CH₂⁷⁺ as a scalene triangle: a lower bound from the local energy, built term by term

An electron moves around these fixed nuclei, with positions (x, y, z) in bohr:
  1: charge 6 at (0, 0, 0)
  2: charge 1 at (−0.2, 0.1, 0)
  3: charge 1 at (−0.25, −0.05, 0)
E is the ground-state energy. In atomic units, without the constant repulsion between the nuclei, H = −∇²/2 + V, where V is the sum over the nuclei of −(charge)/(distance from the nucleus). Write Δ for ∇².
A variational calculation with many Gaussians gives E ≈ −25.667 (computed). The task is to prove a lower bound without a basis set.

Terms that are alike share a coefficient, and are written as sums:
  Σ is over all the nuclei
  Σ_A is over nucleus 1
  Σ_B is over nucleus 2
  Σ_C is over nucleus 3
  Σ_K is over the pair (2, 3), 0.16 apart
  Σ_L is over the pair (1, 2), 0.22 apart
  Σ_M is over the pair (1, 3), 0.25 apart
  Σ_T is over the triple (1, 2, 3)
Inside a sum, a, b and d are the electron's distances from the first, second and third nucleus. So |∇a| = 1 and Δa = 2/a, and c = ∇a·∇b is the cosine of the angle between the directions to the two nuclei. Also r² = x² + y² + z².

The local energy of φ = exp(−S) is
  W = Hφ/φ = V + ΔS/2 − |∇S|²/2.
For any state ψ, integration by parts gives ⟨ψ|H − W|ψ⟩ = ∫|∇ψ − ψ∇φ/φ|²/2 ≥ 0, so E ≥ inf W (Barta's inequality). Here S must be finite inside the region. It may have cusps, but no kink across a surface, which would add a delta function to W. W is concave in the coefficients of S, so optimizing them is a convex problem with one constraint for each configuration, and only a few constraints are active. Adding a multiple of f to S changes W at the rate Δf/2 − ∇S·∇f. It can raise the best bound by at most its coefficient times the sum of these rates, weighted by the active constraints' Lagrange multipliers. Limits are for ε → 0⁺. Where W diverges, the constraint is that its leading coefficient is not negative, and the rates are those of that coefficient. The rates use the printed coefficients. Multipliers and optimized values are only computed. The multipliers add up to 1, apart from those where W diverges, and negligible ones are left out. “Proved” means that W ≥ the bound was verified for all configurations by interval arithmetic on boxes, with 1/r as a coordinate far away, and with each pole bounded through its coefficient. Proved bounds are rounded down, and the gaps and their percentages come from the bounds and E as printed.

Start with S = α Σ_A(a) + β Σ_B(a) + γ Σ_C(a), a product of orbitals on all the nuclei. W's poles at the nuclei must not be negative, so α ≥ 6, β ≥ 1 and γ ≥ 1. But far away all the ∇a are parallel, so |∇S|² tends to at least 64, and the best bound is only −32. S needs each cusp only near its own nucleus.

Each new term comes from a scan of simple ones, with additive constants sized from the variational calculation. Every candidate in turn is added, with all the coefficients roughly optimized, and one is picked by how close its bound comes to the computed E, with a penalty for a long formula. The other candidates shown are sampled afterwards, favouring those that gain, but leaving out any that beat it or nearly tie. Pairs of the candidates shown are tried too, though some may be skipped. A pair is kept only if it looks clearly better than those tried that include the term picked and have no tiny coefficient. The search also tries dropping a term that it added earlier. These tries are reported only when they are adopted.

Round 1. About 320 candidates are tried for a term δf, including these:
  f = ln(0.03 Σ_A(exp(−5a)) + Σ_B(exp(−5a)) + Σ_C(exp(−5a))).
  f = Σ_L(1/(0.1 + ab)), Δf = Σ_L(−2a/(b(0.1 + ab)²) − 2b/(a(0.1 + ab)²) − 2c/(0.1 + ab)² + 2a²/(0.1 + ab)³ + 2b²/(0.1 + ab)³ + 4abc/(0.1 + ab)³).
  f = Σ_K(ab/(0.2 + a + b)), Δf = Σ_K(2a/(b(0.2 + a + b)) + 2b/(a(0.2 + a + b)) + 2c/(0.2 + a + b) − 2a(2 + c)/(0.2 + a + b)² − 2b(2 + c)/(0.2 + a + b)² + 4ab(1 + c)/(0.2 + a + b)³).
  f = ln(5 Σ_A(exp(−5a)) + Σ_B(exp(−5a)) + Σ_C(exp(−5a))).
With all the coefficients optimized again:
  f | best δ | bound
  ln(0.03 Σ_A(exp(−5a)) + Σ_B(exp(−5a)) + Σ_C(exp(−5a))) | −0.22 | −30.2
  Σ_L(1/(0.1 + ab)) | −0.061 | −29.4
  Σ_K(ab/(0.2 + a + b)) | 1.1 | −30.2
  ln(5 Σ_A(exp(−5a)) + Σ_B(exp(−5a)) + Σ_C(exp(−5a))) | −0.56 | −26.2
Keep ln(5 Σ_A(exp(−5a)) + Σ_B(exp(−5a)) + Σ_C(exp(−5a))), so that S = α Σ_A(a) + β Σ_B(a) + γ Σ_C(a) + δ ln(5 Σ_A(exp(−5a)) + Σ_B(exp(−5a)) + Σ_C(exp(−5a))).
With δ = −0.56, γ = 0.2, β = 0.26 and α = 3.6, E ≥ −26.23 is proved, which leaves a gap of 0.56 to the computed E.
At the optimum, the active constraints are:
  (1) (−0.112, 0.021, 0.174), 0.21 from nuclei 1 and 2: multiplier 0.64
  (2) (0.095, −0.012, 0), 0.096 from nucleus 1: multiplier 0.29
  (3) (−0.31, 0.07, 0), 0.11 from nucleus 2: multiplier 0.07

Round 2. About 270 candidates are tried for a term ηf, including these:
  f = Σ_L(ln(a + b)), Δf = Σ_L(2/(a(a + b)) + 2/(b(a + b)) − 2(1 + c)/(a + b)²).
  f = Σ_A(1/(0.05 + a²)), Δf = Σ_A(8a²/(0.05 + a²)³ − 6/(0.05 + a²)²).
  f = Σ_T(ln(a² + b² + d²)).
  f = Σ_M(ab/(a + b)), Δf = Σ_M(2a/(b(a + b)) + 2b/(a(a + b)) + 2c/(a + b) − 2a(2 + c)/(a + b)² − 2b(2 + c)/(a + b)² + 4ab(1 + c)/(a + b)³).
  f = ln(2 Σ_A(exp(−12a)) + Σ_B(exp(−12a)) + Σ_C(exp(−12a))).
  f = 1/Σ(1/(0.1 + a)), for which, with m for the sum, ∇m = Σ((−1/(0.1 + a)²)∇a), Δm = Σ(2/(0.1 + a)³ − 2/(a(0.1 + a)²)) and Δf = 2|∇m|²/m³ − Δm/m².
  f = ln(Σ_A(exp(−8a)) + Σ_B(exp(−8a)) + 0.03 Σ_C(exp(−8a))).
With all the coefficients optimized again:
  f | rates at (1), (2), (3) | weighted sum | best η | bound
  Σ_L(ln(a + b)) | −8.3, −11, −10 | −9.2 | −0.029 | −25.95
  Σ_A(1/(0.05 + a²)) | 160, −310, 160 | 24 | 0.0022 | −26.16
  Σ_T(ln(a² + b² + d²)) | −2.9, −26, −10 | −10 | −0.011 | −26.11
  Σ_M(ab/(a + b)) | −0.82, 1.3, 0.60 | −0.11 | no gain (meaning under about 1% of what is left to gain)
  ln(2 Σ_A(exp(−12a)) + Σ_B(exp(−12a)) + Σ_C(exp(−12a))) | 25, −38, −5.3 | 4.6 | 0.021 | −26.15
  1/Σ(1/(0.1 + a)) | −0.23, 0.36, 0.28 | −0.023 | no gain
  ln(Σ_A(exp(−8a)) + Σ_B(exp(−8a)) + 0.03 Σ_C(exp(−8a))) | 9.4, −20, −15 | −0.83 | no gain
Keep Σ_L(ln(a + b)), so that S = α Σ_A(a) + β Σ_B(a) + γ Σ_C(a) + δ ln(5 Σ_A(exp(−5a)) + Σ_B(exp(−5a)) + Σ_C(exp(−5a))) + η Σ_L(ln(a + b)).
With η = −0.03, δ = −0.55, γ = 0.22, β = 0.33 and α = 3.7, E ≥ −25.97 is proved, which leaves a gap of 0.30.
At the optimum, the active constraints are:
  (1) (0.11, −0.03, 0), 0.11 from nucleus 1: multiplier 0.33
  (2) (−0.05, −0.21, 0), 0.22 from nucleus 1: multiplier 0.3
  (3) (−0.1, 0.07, 0), 0.10 from nucleus 2: multiplier 0.15
  (4) (−0.1, −0.08, 0.2), 0.24 from nucleus 1: multiplier 0.11
  (5) (−0.35, 0.07, 0), 0.15 from nucleus 2: multiplier 0.11

Round 3. About 260 candidates are tried for a term ζf, including these:
  f = Σ_C(√(0.1 + a²)), Δf = Σ_C(3/√(0.1 + a²) − a²/((0.1 + a²)√(0.1 + a²))).
  f = Σ_M(ln(a + b)), Δf = Σ_M(2/(a(a + b)) + 2/(b(a + b)) − 2(1 + c)/(a + b)²).
  f = Σ_M(b/(0.5 + a)), Δf = Σ_M(2/(b(0.5 + a)) − 2b/(a(0.5 + a)²) − 2c/(0.5 + a)² + 2b/(0.5 + a)³).
  f = ln(Σ(1/(0.2 + a²))), for which, with m for the sum, ∇m = Σ((−2a/(0.2 + a²)²)∇a), Δm = Σ(8a²/(0.2 + a²)³ − 6/(0.2 + a²)²) and Δf = Δm/m − |∇m|²/m².
  f = Σ_L(a/(a + b)), Δf = Σ_L(2/(a(a + b)) − 2(2 + c)/(a + b)² − 2a/(b(a + b)²) + 4a(1 + c)/(a + b)³).
  f = Σ_K(ln(0.05 + ab)), Δf = Σ_K(2a/(b(0.05 + ab)) + 2b/(a(0.05 + ab)) + 2c/(0.05 + ab) − a²/(0.05 + ab)² − b²/(0.05 + ab)² − 2abc/(0.05 + ab)²).
  f = Σ_M(b/(0.05 + a)), Δf = Σ_M(2/(b(0.05 + a)) − 2b/(a(0.05 + a)²) − 2c/(0.05 + a)² + 2b/(0.05 + a)³).
With all the coefficients optimized again:
  f | rates at (1), (2), (3), (4), (5) | weighted sum | best ζ | bound
  Σ_C(√(0.1 + a²)) | −2.4, 0.99, 4.1, 0.92, 1.6 | 0.40 | 0.14 | −25.915
  Σ_M(ln(a + b)) | −12, −9.4, 22, −9.9, −12 | −5.9 | −0.023 | −25.877
  Σ_M(b/(0.5 + a)) | −8.9, 1.3, 9.4, 1.1, 1.3 | −0.87 | −0.12 | −25.907
  ln(Σ(1/(0.2 + a²))) | 1.8, 1.1, −12, 0.60, −1.3 | −0.95 | −0.063 | −25.910
  Σ_L(a/(a + b)) | 0.49, −1.5, −26, −1.7, 0.0049 | −4.4 | −0.0036 | −25.939
  Σ_K(ln(0.05 + ab)) | −18, −6.3, 48, −4.2, 3.5 | −0.71 | −0.014 | −25.949
  Σ_M(b/(0.05 + a)) | −2.2, 16, 60, 13, 4.0 | 15 | no gain
Keep Σ_M(ln(a + b)), so that S = α Σ_A(a) + β Σ_B(a) + γ Σ_C(a) + δ ln(5 Σ_A(exp(−5a)) + Σ_B(exp(−5a)) + Σ_C(exp(−5a))) + η Σ_L(ln(a + b)) + ζ Σ_M(ln(a + b)).
With ζ = −0.024, η = −0.02, δ = −0.551, γ = 0.28, β = 0.292 and α = 3.727, E ≥ −25.89 is proved, which leaves a gap of 0.22.
At the optimum, the active constraints are:
  (1) (−0.11, 0.03, 0.22), 0.25 from nuclei 1 and 2: multiplier 0.87
  (2) (−0.36, 0.09, 0), 0.16 from nucleus 2: multiplier 0.1
  (3) (−0.12, 0, 0), 0.12 from nucleus 1: multiplier 0.03
  (4) (ε, 0, 0), on nucleus 1: εW → α − 4.46δ + 4.47η + 3.92ζ − 6 (to three digits), multiplier 2.3

Round 4. About 260 candidates are tried for a term κf, including these:
  f = z²/√(0.1 + r²), Δf = −7z²/((0.1 + r²)√(0.1 + r²)) + 3r²z²/((0.1 + r²)²√(0.1 + r²)) + 2/√(0.1 + r²).
  f = Σ_M(1/(a + b)), Δf = Σ_M(−2/(a(a + b)²) − 2/(b(a + b)²) + 4(1 + c)/(a + b)³).
  f = Σ_L((a − b)⁴), Δf = Σ_L(8(a − b)³/a − 8(a − b)³/b + 24(1 − c)(a − b)²).
  f = z²/√(0.05 + r²), Δf = −7z²/((0.05 + r²)√(0.05 + r²)) + 3r²z²/((0.05 + r²)²√(0.05 + r²)) + 2/√(0.05 + r²).
  f = Σ_M(a/(0.5 + b)), Δf = Σ_M(2/(a(0.5 + b)) − 2a/(b(0.5 + b)²) − 2c/(0.5 + b)² + 2a/(0.5 + b)³).
With all the coefficients optimized again:
  f | rates at (1), (2), (3), (4) | weighted sum | best κ | bound
  z²/√(0.1 + r²) | −5.2, 2.1, 3.0, 0 | −4.2 | −0.0031 | −25.865
  Σ_M(1/(a + b)) | 31.6, 34.1, −220, −15.4 | −11 | −0.0073 | −25.808
  Σ_L((a − b)⁴) | 0, −0.12, 0.0013, −0.045 | −0.12 | −0.49 | −25.833
  z²/√(0.05 + r²) | −6.4, 2.3, 3.9, 0 | −5.2 | −0.0024 | −25.866
  Σ_M(a/(0.5 + b)) | −3.1, −6.5, 5.1, 1.3 | −0.20 | −0.12 | −25.862
Keep Σ_M(1/(a + b)), so that S = α Σ_A(a) + β Σ_B(a) + γ Σ_C(a) + δ ln(5 Σ_A(exp(−5a)) + Σ_B(exp(−5a)) + Σ_C(exp(−5a))) + η Σ_L(ln(a + b)) + ζ Σ_M(ln(a + b)) + κ Σ_M(1/(a + b)).
With κ = −0.007, ζ = −0.06, η = −0.02, δ = −0.548, γ = 0.317, β = 0.305 and α = 3.7741, E ≥ −25.813 is proved, which leaves a gap of 0.15.
At the optimum, the active constraints are:
  (1) (−0.09, 0.09, 0.27), 0.29 from nucleus 2: multiplier 0.45
  (2) (−0.11, −0.02, 0.12), 0.16 from nucleus 1: multiplier 0.25
  (3) (−0.4, 0.11, 0), 0.20 from nucleus 2: multiplier 0.17
  (4) (0.023, −0.002, 0), 0.023 from nucleus 1: multiplier 0.06
  (5) (−0.1, 0.04, 0), 0.11 from nucleus 1: multiplier 0.04
  (6) (0.07, 0.31, 0), 0.32 from nucleus 1: multiplier 0.03

Round 5. About 260 candidates are tried for a term νf, including these:
  f = Σ_A(ln(0.2 + a)), Δf = Σ_A(2/(a(0.2 + a)) − 1/(0.2 + a)²).
  f = ln(2 Σ_A(exp(−12a)) + Σ_B(exp(−12a)) + Σ_C(exp(−12a))).
  f = Σ_A(ln(0.05 + a)), Δf = Σ_A(2/(a(0.05 + a)) − 1/(0.05 + a)²).
  f = Σ_K((a − b)²/(a + b)²), Δf = Σ_K(4(a − b)/(a(a + b)²) − 4(a − b)/(b(a + b)²) + 4(1 − c)/(a + b)² − 4(a − b)²/(a(a + b)³) − 4(a − b)²/(b(a + b)³) + 12(1 + c)(a − b)²/(a + b)⁴).
The rates are left out, because not all their weighted sums are reliable.
With all the coefficients optimized again:
  f | best ν | bound
  Σ_A(ln(0.2 + a)) | no gain
  ln(2 Σ_A(exp(−12a)) + Σ_B(exp(−12a)) + Σ_C(exp(−12a))) | 0.015 | −25.762
  Σ_A(ln(0.05 + a)) | no gain
  Σ_K((a − b)²/(a + b)²) | 0.0038 | −25.800
Keep ln(2 Σ_A(exp(−12a)) + Σ_B(exp(−12a)) + Σ_C(exp(−12a))), so that S = α Σ_A(a) + β Σ_B(a) + γ Σ_C(a) + δ ln(5 Σ_A(exp(−5a)) + Σ_B(exp(−5a)) + Σ_C(exp(−5a))) + η Σ_L(ln(a + b)) + ζ Σ_M(ln(a + b)) + κ Σ_M(1/(a + b)) + ν ln(2 Σ_A(exp(−12a)) + Σ_B(exp(−12a)) + Σ_C(exp(−12a))).
With ν = 0.015, κ = −0.007, ζ = −0.06, η = −0.02, δ = −0.63, γ = 0.29, β = 0.283 and α = 3.579, E ≥ −25.765 is proved, which leaves a gap of 0.098.
At the optimum, the active constraints are:
  (1) (−0.18, 0.14, 0.24), 0.24 from nucleus 2: multiplier 0.64
  (2) (−0.02, −0.12, 0), 0.12 from nucleus 1: multiplier 0.21
  (3) (−0.136, 0.045, 0), 0.084 from nucleus 2: multiplier 0.07
  (4) (0.02, 0, 0), 0.020 from nucleus 1: multiplier 0.04
  (5) (−0.16, −0.01, 0.12), 0.16 from nucleus 3: multiplier 0.04

Round 6. About 220 candidates are tried for a term τf, including these:
  f = Σ_C(ln(0.05 + a)), Δf = Σ_C(2/(a(0.05 + a)) − 1/(0.05 + a)²).
  f = Σ_L((a − b)³), Δf = Σ_L(−6a²/b + 30a + 6b²/a − 30b − 12ac + 12bc).
  f = Σ_C(ln(0.01 + a²)), Δf = Σ_C(6/(0.01 + a²) − 4a²/(0.01 + a²)²).
  f = y/√(0.01 + r²), Δf = 3r²y/((0.01 + r²)²√(0.01 + r²)) − 5y/((0.01 + r²)√(0.01 + r²)).
  f = Σ_A(a²/(0.5 + a)), Δf = Σ_A(6/(0.5 + a) − 6a/(0.5 + a)² + 2a²/(0.5 + a)³).
With all the coefficients optimized again:
  f | rates at (1), (2), (3), (4), (5) | weighted sum | best τ | bound
  Σ_C(ln(0.05 + a)) | −9.0, 2.9, 32, −14, 15 | −2.9 | −0.0026 | −25.757
  Σ_L((a − b)³) | 0.087, −0.081, 0.54, 6.6, 0.13 | 0.35 | 0.063 | −25.743
  Σ_C(ln(0.01 + a²)) | −19, 7.8, 71, −28, 38 | −5.2 | −0.0010 | −25.758
  y/√(0.01 + r²) | −4.7, 66, −16, 0.99, 2.6 | 9.9 | 0.00058 | −25.757
  Σ_A(a²/(0.5 + a)) | −1.8, 1.7, 1.9, 5.0, 0.41 | −0.45 | −0.0095 | −25.758
Keep Σ_L((a − b)³), so that S = α Σ_A(a) + β Σ_B(a) + γ Σ_C(a) + δ ln(5 Σ_A(exp(−5a)) + Σ_B(exp(−5a)) + Σ_C(exp(−5a))) + η Σ_L(ln(a + b)) + ζ Σ_M(ln(a + b)) + κ Σ_M(1/(a + b)) + ν ln(2 Σ_A(exp(−12a)) + Σ_B(exp(−12a)) + Σ_C(exp(−12a))) + τ Σ_L((a − b)³).
With τ = 0.06, ν = 0.013, κ = −0.007, ζ = −0.06, η = −0.02, δ = −0.612, γ = 0.3, β = 0.286 and α = 3.629, E ≥ −25.746 is proved, which leaves a gap of 0.079.

In all, S = 3.629 Σ_A(a) + 0.286 Σ_B(a) + 0.3 Σ_C(a) − 0.612 ln(5 Σ_A(exp(−5a)) + Σ_B(exp(−5a)) + Σ_C(exp(−5a))) − 0.02 Σ_L(ln(a + b)) − 0.06 Σ_M(ln(a + b)) − 0.007 Σ_M(1/(a + b)) + 0.013 ln(2 Σ_A(exp(−12a)) + Σ_B(exp(−12a)) + Σ_C(exp(−12a))) + 0.06 Σ_L((a − b)³)
gives E ≥ −25.746. The gap is 0.31% of the binding energy, −E.